Bounds along a uniform stretch of BeHeH⁵⁺ (line)

Two electrons move in the continuum around fixed nuclei: Be, H and He lie on a line in that order, with spacing R. In atomic units Ĥ = h₁ + h₂ + 1/r₁₂ + 10/R, with h = −∇²/2 − 4/r_Be − 1/r_H − 2/r_He, and the last term of Ĥ is the Coulomb energy among the centres. A third electron is also added, with its own h and repulsions. The point group is C∞v, of whose rotations about the z axis only multiples of 45° are used to sort the states. Enclose the lowest singlet, triplet, doublet and quartet at R = 0.6, 1 and 2, and the two-electron levels between those sizes.

Bounds are rounded outwards (lower ones down, upper ones up), with a²L rounded down and the tangents' coefficients up. Gaps come from the printed numbers.

Certified lower bounds on the lowest few levels of h are:

R | 1σ | 2σ | 3σ | 1π
0.6 | −11.439 | −6.866 | −3.898 | −4.516
1 | −10.027 | −5.471 | −3.984 | −3.789
2 | −9.015 | −3.629 | −3.414 | −2.973

The electrons' repulsion is positive, so filling those levels gives a lower bound, called bare. Bazley's bound restores part of the repulsion, by the Cauchy–Schwarz inequality 1/r₁₂ ≥ (Q r₁₂ Q)⁻¹ on a set Q of orbital pairs. Correlated Gaussians give the upper bound. If that lies below Bazley's bound ρ on the next level of the same symmetry (or a later one, if several are treated together), their residual, weighted by the inverse kinetic energy, gives a third lower bound (Temple and Lehmann). The lowest singlet has no node and so is totally symmetric, while for other spins the lower bounds are taken over every symmetry and Gaussians are tried in the likeliest. The leading configurations' weights are uncertified. These first tables omit the Coulomb energy among the centres, and give in brackets the gap to the upper bound as a share of the trial function's mean electron repulsion W.

R | lowest singlet found | W | bare | Bazley | ρ | best enclosure
0.6 | ¹Σ⁺ (1σ)² 97% | 2.142 | −22.878 | −20.751 (8.4%) | −17.089 | [−20.5716030, −20.5715794] (0.0011%)
1 | ¹Σ⁺ (1σ)² 98% | 2.163 | −20.054 | −17.946 (10%) | −14.759 | [−17.7230358, −17.7229746] (0.0028%)
2 | ¹Σ⁺ (1σ)² 98% | 2.189 | −18.030 | −15.900 (11%) | −12.319 | [−15.65961797, −15.65961065] (0.00033%)

R | lowest triplet found | W | bare | Bazley | ρ | best enclosure
0.6 | ³Σ⁺ 1σ 2σ 99% | 0.962 | −18.305 | −17.327 (1.7%) | −14.471 | [−17.310280, −17.310179] (0.010%)
1 | ³Σ⁺ 1σ 2σ 97% | 0.660 | −15.498 | −14.810 (2.0%) | −13.247 | [−14.796624, −14.796500] (0.019%)
2 | ³Σ⁺ 1σ 2σ 79%, 1σ 3σ 20% | 0.281 | −12.644 | −12.320 (5.6%) | −11.835 | [−12.304580, −12.304355] (0.080%)

R | lowest doublet found | W | bare | Bazley | ρ | best enclosure
0.6 | ²Σ⁺ | 4.118 | −29.744 | −25.584 (5.6%) | −22.987 | [−25.36479, −25.35513] (0.23%)
1 | ²Σ⁺ | 3.404 | −25.525 | −22.075 (7.1%) | −20.369 | [−21.83874, −21.83186] (0.20%)
2 | ²Σ⁺ | 2.721 | −21.659 | −18.934 (8.9%) | −18.162 | [−18.69505, −18.69060] (0.16%)

R | lowest quartet found | W | bare | Bazley | ρ | best enclosure
0.6 | ⁴Π | 2.622 | −22.821 | −20.071 (1.6%) | −18.833 | [−20.071, −20.0291] (1.6%)
1 | ⁴Σ⁺ | 2.118 | −19.482 | −17.339 (2.8%) | −16.901 | [−17.339, −17.280] (2.8%)
2 | ⁴Σ⁺ | 1.289 | −16.058 | −14.739 (2.2%) | −14.119 | [−14.7328, −14.7104] (1.7%)

The other symmetries are above −19.750 at R = 0.6 and above −17.148 at 1, so ⁴Π and ⁴Σ⁺ cross between those sizes.

R | triplet − singlet with Bazley's bounds | with the best
0.6 | [3.2445794, 3.440821] | [3.2612994, 3.2614240]
1 | [2.9129746, 3.149500] | [2.9263506, 2.9265358]
2 | [3.33961065, 3.595645] | [3.35503065, 3.35526297]

Scaling lengths by R turns R²Ĥ into a kinetic energy plus R times a fixed potential, so for the total energy R²E is concave. At each size a, adding the centres' unrounded energy gives totals L ≤ E ≤ U. Chords of a²L bound R²E from below, and the trial function, of kinetic energy T, gives the tangent a²T + a(U − T)R from above. U is raised by 0.0001, which covers the rounding of T for R ≥ a/2.

a | singlet [L, U] | T | a²L | tangent | halfway to the next size
0.6 | [−3.9050, −3.9048] | 13.5272 | −1.4058 | 4.8698 − 10.4592R | E(0.8) ∈ [−7.2, −5.4]
1 | [−7.7231, −7.7228] | 13.4914 | −7.7231 | 13.4914 − 21.2142R | E(1.5) ∈ [−11.2, −8.1]
2 | [−10.6597, −10.6595] | 13.6424 | −42.6388 | 54.5696 − 48.6038R | —

a | triplet [L, U] | T | a²L | tangent | halfway to the next size
0.6 | [−0.6437, −0.6434] | 12.1634 | −0.2318 | 4.3789 − 7.6840R | E(0.8) ∈ [−4.0, −2.7]
1 | [−4.7967, −4.7964] | 10.2788 | −4.7967 | 10.2788 − 15.0752R | E(1.5) ∈ [−7.6, −5.4]
2 | [−7.3046, −7.3042] | 9.7909 | −29.2184 | 39.1636 − 34.1902R | —